The zero-point energy of springs on a square

Each site has a position x and a momentum p = −i∂/∂x. Enclose the lowest eigenvalue E₀ of
  (a) 2H = Σ pᵢ² + 3x₁² + 3x₂² + 3x₃² + 3x₄² + 2(x₁ − x₂)² + 2(x₁ − x₄)² + 2(x₂ − x₃)² + 2(x₃ − x₄)²
  (b) 2H = Σ pᵢ² + 2x₁² + 2x₂² + 2x₃² + 2x₄² + (x₁ − x₂)² + (x₁ − x₄)² + (x₂ − x₃)² + (x₃ − x₄)²
  (c) 2H = Σ pᵢ² + 3x₁² + 3x₂² + 3x₃² + 3x₄² + 4(x₁ − x₂)² + 4(x₁ − x₄)² + 4(x₂ − x₃)² + 4(x₃ − x₄)²

Bounds are rounded outwards (lower ones down, upper ones up), and the rounded matrix W has its diagonal lowered where the proof needs it. Percentages come from the rounded numbers as printed.

(a) The potential is xᵀKx/2, with K = [[7, −2, 0, −2], [−2, 7, −2, 0], [0, −2, 7, −2], [−2, 0, −2, 7]]. Dropping the springs gives E₀ ≥ 2√3 ≥ 3.4641, and a product of Gaussians gives E₀ ≤ ½Σ√Kᵢᵢ = 2√7 ≤ 5.2916. The exact answer is ½ tr √K, so let W be a rounded, symmetric √K. With A = ∇ + Wx and R = K − W², 2H = A†·A + ΣWᵢᵢ + xᵀRx. If R is diagonally dominant then R ⪰ 0, and ½ tr W is a lower bound. The energy of the state exp(−xᵀWx/2) exceeds that by ¼ tr(RW⁻¹), which is at most (tr R)/(4w) if W ⪰ w > 0.

Keeping only the diagonal and the bonds, take W = [[2.5, −0.4, 0, −0.4], [−0.4, 2.5, −0.4, 0], [0, −0.4, 2.5, −0.4], [−0.4, 0, −0.4, 2.5]].
Then R = [[0.43, 0, −0.32, 0], [0, 0.43, 0, −0.32], [−0.32, 0, 0.43, 0], [0, −0.32, 0, 0.43]], whose diagonal dominates by 0.11, 0.11, 0.11, 0.11. So E₀ ≥ 5. Gershgorin's discs give w = 1.7, and E₀ ≤ 5 + 1.72/(4·1.7) = 893/170 ≤ 5.2530.

Take W = [[2.56, −0.4, −0.06, −0.4], [−0.4, 2.56, −0.4, −0.06], [−0.06, −0.4, 2.56, −0.4], [−0.4, −0.06, −0.4, 2.56]].
Then R = [[0.1228, 0, −0.0128, 0], [0, 0.1228, 0, −0.0128], [−0.0128, 0, 0.1228, 0], [0, −0.0128, 0, 0.1228]], whose diagonal dominates by 0.11, 0.11, 0.11, 0.11. So E₀ ≥ 5.12. Gershgorin's discs give w = 1.7, and E₀ ≤ 5.12 + 0.4912/(4·1.7) ≤ 5.1923.

Hence 5.12 ≤ E₀ ≤ 5.1923, a gap of 4.2% of the upper bound on what the springs add (5.1923 − 3.4641 = 1.7282). Numerically (uncertified) E₀ ≈ 5.1701, so the lower bound has 69% of the slack.

(b) Now K = [[4, −1, 0, −1], [−1, 4, −1, 0], [0, −1, 4, −1], [−1, 0, −1, 4]]. Without springs, E₀ ≥ 2√2 ≥ 2.8284, and a product of Gaussians gives E₀ ≤ ½Σ√Kᵢᵢ = 4.

Take W = [[1.8, −0.3, 0, −0.3], [−0.3, 1.8, −0.3, 0], [0, −0.3, 1.8, −0.3], [−0.3, 0, −0.3, 1.8]].
Then R = [[0.58, 0.08, −0.18, 0.08], [0.08, 0.58, 0.08, −0.18], [−0.18, 0.08, 0.58, 0.08], [0.08, −0.18, 0.08, 0.58]], whose diagonal dominates by 0.24, 0.24, 0.24, 0.24. So E₀ ≥ 3.6. Gershgorin's discs give w = 1.2, and E₀ ≤ 3.6 + 2.32/(4·1.2) = 49/12 ≤ 4.0834, which does not improve on the earlier upper bound.

Take W = [[1.94, −0.26, −0.04, −0.26], [−0.26, 1.94, −0.26, −0.04], [−0.04, −0.26, 1.94, −0.26], [−0.26, −0.04, −0.26, 1.94]].
Then R = [[0.0996, −0.012, 0.02, −0.012], [−0.012, 0.0996, −0.012, 0.02], [0.02, −0.012, 0.0996, −0.012], [−0.012, 0.02, −0.012, 0.0996]], whose diagonal dominates by 0.0556, 0.0556, 0.0556, 0.0556. So E₀ ≥ 3.88. Gershgorin's discs give w = 1.38, and E₀ ≤ 3.88 + 0.3984/(4·1.38) = 909/230 ≤ 3.9522.

Hence 3.88 ≤ E₀ ≤ 3.9522, a gap of 6.4% of the upper bound on what the springs add (3.9522 − 2.8284 = 1.1238). Numerically E₀ ≈ 3.9319, so the lower bound has 72% of the slack.

(c) Now K = [[11, −4, 0, −4], [−4, 11, −4, 0], [0, −4, 11, −4], [−4, 0, −4, 11]]. Without springs, E₀ ≥ 2√3 ≥ 3.4641, and a product of Gaussians gives E₀ ≤ ½Σ√Kᵢᵢ = 2√11 ≤ 6.6333.

Keeping only the diagonal and the bonds, take W = [[2.9, −0.7, 0, −0.7], [−0.7, 2.9, −0.7, 0], [0, −0.7, 2.9, −0.7], [−0.7, 0, −0.7, 2.9]].
Then R = [[1.61, 0.06, −0.98, 0.06], [0.06, 1.61, 0.06, −0.98], [−0.98, 0.06, 1.61, 0.06], [0.06, −0.98, 0.06, 1.61]], whose diagonal dominates by 0.51, 0.51, 0.51, 0.51. So E₀ ≥ 5.8. Gershgorin's discs give w = 1.5, and E₀ ≤ 5.8 + 6.44/(4·1.5) = 1031/150 ≤ 6.8734, which does not improve on the earlier upper bound.

Take W = [[3.1, −0.65, −0.15, −0.65], [−0.65, 3.1, −0.65, −0.15], [−0.15, −0.65, 3.1, −0.65], [−0.65, −0.15, −0.65, 3.1]].
Then R = [[0.5225, −0.165, 0.085, −0.165], [−0.165, 0.5225, −0.165, 0.085], [0.085, −0.165, 0.5225, −0.165], [−0.165, 0.085, −0.165, 0.5225]], whose diagonal dominates by 0.1075, 0.1075, 0.1075, 0.1075. So E₀ ≥ 6.2. Gershgorin's discs give w = 1.65, and E₀ ≤ 6.2 + 2.09/(4·1.65) = 391/60 ≤ 6.5167.

Hence 6.2 ≤ E₀ ≤ 6.5167, a gap of 10% of the upper bound on what the springs add (6.5167 − 3.4641 = 3.0526). Numerically E₀ ≈ 6.3621, so the lower bound has 51% of the slack.